A moment hierarchy for spins 1/2 on a polyhedron of 28 triangles and 4 quadrilaterals

All 20 sites have spin s = 1/2. H = Σ J Sᵢ·Sⱼ over 50 bonds:
J = 1 on the path 1–2–…–20, 1–4, 1–8, 1–10, 2–4, 2–10, 2–12, 3–12, 3–18, 4–16, 4–17, 5–8, 5–16, 6–8, 6–15, 6–16, 7–14, 7–15, 8–10, 9–11, 9–14, 10–12, 11–13, 11–14, 12–18, 13–18, 14–19, 15–19, 15–20, 16–20, 17–20, 18–20
It has 1,048,576 states and 8 site symmetries. Enclose its ground-state energy E₀.

Bounds are rounded outwards (lower ones down, upper ones up). Gaps and percentages come from the printed bounds.

Luttinger–Tisza. As a matrix, J + diag(μ) ⪰ 0 for μ = 2.35 on {1,3,5,7,9,13,17,19}, 2.26 on {2,6,11,20}, 3.79 on {4,8,14,18} and 1.87 on {10,12,15,16}. Then H + ½Σ μSᵢ² is a sum of squares, and E₀ ≥ −½Σ μ s(s+1) = −½(8×2.35×0.75 + 4×2.26×0.75 + 4×3.79×0.75 + 4×1.87×0.75) ≥ −18.930. With s² instead, unentangled states have ⟨H⟩ ≥ −6.310.

Or split H into solvable pieces and their symmetry images, and add up the minima. S(A) sums the spins on the sites A:
  0.5 S₄·S(1,3,5,17) ≥ −0.5×(1/2)×(2 + 1) = −0.75; likewise S₈·S(1,5,7,9), S₁₄·S(7,9,13,19) and S₁₈·S(3,13,17,19)
  0.25 S(1,2,4)² ≥ 0.25×(1/2)×(3/2) = 0.1875 [8 images]
  0.25 S(1,2,10)² ≥ 0.25×(1/2)×(3/2) = 0.1875 [8 images]
  0.25 S(1,8,10)² ≥ 0.25×(1/2)×(3/2) = 0.1875 [8 images]
  0.25 S(2,10,12)² ≥ 0.25×(1/2)×(3/2) = 0.1875; likewise S(6,15,16)², S(10,11,12)² and S(15,16,20)²
Pairs in several pieces get their full J: 2×0.5 = 1 on 1–2, 1–4, 1–8, 1–10, 2–4, 2–10, 4–16, 10–12 (and pairs equivalent by symmetry). Subtract the squares' s(s+1) terms, 21×0.75 = 15.75. So E₀ ≥ −4×0.75 + 8×0.1875 + 8×0.1875 + 8×0.1875 + 4×0.1875 − 15.75 = −13.5. Luttinger–Tisza's optimum would make 0.5 S₄·S(1,3,5,17) ≈ −1.28, below its minimum.

Singlets on 1–10, 2–12, 3–18, 4–17, 5–16, 6–7, 8–9, 11–13, 14–19, 15–20 give E₀ ≤ −10×0.75 = −7.5.

Matrix-product states of spin 0 keeping 10, 30, 100 and 234 multiplets (2 s) certify E₀ ≤ −10.368, −10.440, −10.443 and −10.443. From below, minimize ⟨H⟩ over moments that obey ⟨O†O⟩ ≥ 0 for O in a growing span of operators, and two commutator conditions that any ground state meets. Quadratics are Sᵢ·Sⱼ, Sᵢ×Sⱼ and the symmetric traceless tensors SᵢᵃSⱼᵇ. Gaps are relative to the best trial energy, −10.443:
  the identity and the 20 spins, which is Luttinger–Tisza with the best μ (33 moments, <0.1 s): E₀ ≥ −18.891, gap 81%
  + quadratics on the 50 bonds (441 moments, 0.3 s): E₀ ≥ −11.417, gap 9.3%
  + quadratics on 132 pairs within distance 2 (1815 moments, 4 s): E₀ ≥ −11.194, gap 7.2%
  + quadratics on all 190 pairs (1955 moments, 8 s): E₀ ≥ −11.042, gap 5.7%
  + ⟨[H, Sᵢ·Sⱼ×Sₖ]⟩ = 0 (1955 moments, 9 s): E₀ ≥ −11.011, gap 5.4%
  + ⟨[O†, [H, O]]⟩ ≥ 0 (1955 moments, 36 s): E₀ ≥ −10.911, gap 4.5%
So −0.5456 ≤ E₀/20 ≤ −0.5221. Entanglement gains at least −6.31 + 10.443 = 4.133, and the enclosure's width, 0.468, is 11% of that.

The quadratics gain 7.849 in reaching −11.042. That bound falls to −11.190 (2% of the gain lost) without Sᵢ·Sⱼ, falls to −11.172 (2% of the gain lost) without Sᵢ×Sⱼ and falls to −11.065 (under 1% of the gain lost) without the tensors.

Uncertified mean ⟨Sᵢ·Sⱼ⟩ in the last relaxation (trial state in brackets), for 60 of the 190 pairs:
  distance 1: −0.326 (−0.425) on 8 pairs like 1–2, −0.293 (−0.294) on 8 pairs like 1–4, −0.317 (−0.307) on 8 pairs like 1–8, −0.155 (−0.108) on 8 pairs like 1–10, 0.035 (0.165) on 4 pairs like 2–4, −0.168 (−0.073) on 8 pairs like 2–10, −0.086 (−0.091) on 4 pairs like 4–16
  distance 2: 0.151 (0.150) on 4 pairs like 1–3
  distance 3: 0.045 (0.056) on 4 pairs like 1–13
  distance 4: 0.096 (0.095) on 4 pairs like 1–19
The pieces' gap of 29% arises as the trial state's unrounded correlations give 0.5 S₄·S(1,3,5,17) ≈ −0.60 against −0.75, 0.25 S(1,2,4)² ≈ 0.28 against 0.1875, 0.25 S(1,2,10)² ≈ 0.26 against 0.1875, 0.25 S(1,8,10)² ≈ 0.31 against 0.1875 and 0.25 S(2,10,12)² ≈ 0.22 against 0.1875.

With ⟨H⟩ at most the trial energy, quadratics and commutators certify that in any ground state ⟨Sᵢ·Sⱼ⟩, averaged over the 4 pairs like 2–4, is in [−0.321, 0.231], which leaves its sign open. Likewise S(S+1) ≤ 5.3, so the total spin is at most 1.